Shooting with a truncated series for a quartic-plus-sextic potential in five dimensions

(a) A particle in five dimensions has H = −∇² + V with V = r⁶/20 + 2r⁴ (ħ²/2m = 1). E₀ is its lowest energy with angular momentum ℓ = 2. Enclose E₀ with a few terms of a Taylor series.
(b) As in (a), with ℓ = 3.

(a) Writing ψ = r²Yf(r), with Y a spherical harmonic, makes f a radial function in 9 dimensions, with ∇²f = f″ + 8f′/r and weight r⁸.

Solve (H − E)Pφ = 0 by a series P = Σcₙrⁿ with c₀ = 1, and cut it off, leaving (H − E)Pφ = Rφ. If P > 0 and R ≥ 0, Barta's inequality gives E₀ ≥ E. If R ≤ 0 up to a first zero of P, then Pφ cut off there is a trial state, and E₀ ≤ E.

With E = 18 and φ = e^(−7r²/4), n(n + 7)cₙ = (7n − 1/2)cₙ₋₂ − (49/4)cₙ₋₄ + 2cₙ₋₆ + (1/20)cₙ₋₈. So c₂ = (27/2)/18 = 3/4 and c₄ = (165/8 − 49/4)/44 = 67/352. Stopping there,
  P = 67r⁴/352 + 3r²/4 + 1 > 0
  R = 67r¹⁰/7040 + 23r⁸/55 − 5503r⁶/7040 + 501r⁴/704 = r⁴(r² − 1)²(67r²/7040 + 1539/3520) + 293r⁶/3520 + 483r⁴/1760 ≥ 0
so E₀ ≥ 18.

With E = 20 and φ = e^(−5r²/4), n(n + 7)cₙ = (5n − 15/2)cₙ₋₂ − (25/4)cₙ₋₄ + 2cₙ₋₆ + (1/20)cₙ₋₈. So c₂ = (5/2)/18 = 5/36 and c₄ = (125/72 − 25/4)/44 = −325/3168. Stopping there,
  P(3) = 1 + 5/4 − 2925/352 < 0
  −R = 65r¹⁰/12672 + 157r⁸/792 − 61393r⁶/63360 + 7453r⁴/6336 = (65/12672)r⁶(r² − 2)² + (7/32)r⁴(r² − 9/4)² + r⁴(3491/50688 − 323r²/63360) ≥ 0 up to r = 3
so E₀ ≤ 20.

So 18.00 ≤ E₀ ≤ 20.00, a gap of 10% of the height above the bottom of the well. Numerically (uncertified) E₀ ≈ 19.135. On the same scale the lower bound misses it by 5.9%, and the upper by 4.5%.

(b) Writing ψ = r³Yf(r), with Y a spherical harmonic, makes f a radial function in 11 dimensions, with ∇²f = f″ + 10f′/r and weight r¹⁰.

With E = 23 and φ = e^(−7r²/4), n(n + 9)cₙ = (7n + 3/2)cₙ₋₂ − (49/4)cₙ₋₄ + 2cₙ₋₆ + (1/20)cₙ₋₈. So c₂ = (31/2)/22 = 31/44 and c₄ = (1829/88 − 49/4)/52 = 751/4576. Stopping there,
  P = 751r⁴/4576 + 31r²/44 + 1 > 0
  R = 751r¹⁰/91520 + 189r⁸/520 − 50459r⁶/91520 + 423r⁴/832 = r⁴(r² − 1)²(751r²/91520 + 17383/45760) + 9161r⁶/45760 + 2941r⁴/22880 ≥ 0
so E₀ ≥ 23.

With E = 26 and φ = e^(−7r²/4), n(n + 9)cₙ = (7n − 3/2)cₙ₋₂ − (49/4)cₙ₋₄ + 2cₙ₋₆ + (1/20)cₙ₋₈. So c₂ = (25/2)/22 = 25/44, c₄ = (1325/88 − 49/4)/52 = 19/352 and c₆ = (1539/704 − 1225/176 + 2)/90 = −217/7040. Stopping there,
  P(3) = 1 + 225/44 + 1539/352 − 158193/7040 < 0
  −R = 217r¹²/140800 + 83r¹⁰/1408 − 14473r⁸/28160 + 16259r⁶/14080 = r⁶(r² − 4)²(217r²/140800 + 2509/35200) + 4451r⁸/140800 + 1007r⁶/70400 ≥ 0 up to r = 3
so E₀ ≤ 26.

So 23.0 ≤ E₀ ≤ 26.0, a gap of 12% of the height above the bottom of the well. Numerically (uncertified) E₀ ≈ 24.79. On the same scale the lower bound misses it by 7.2%, and the upper by 4.9%.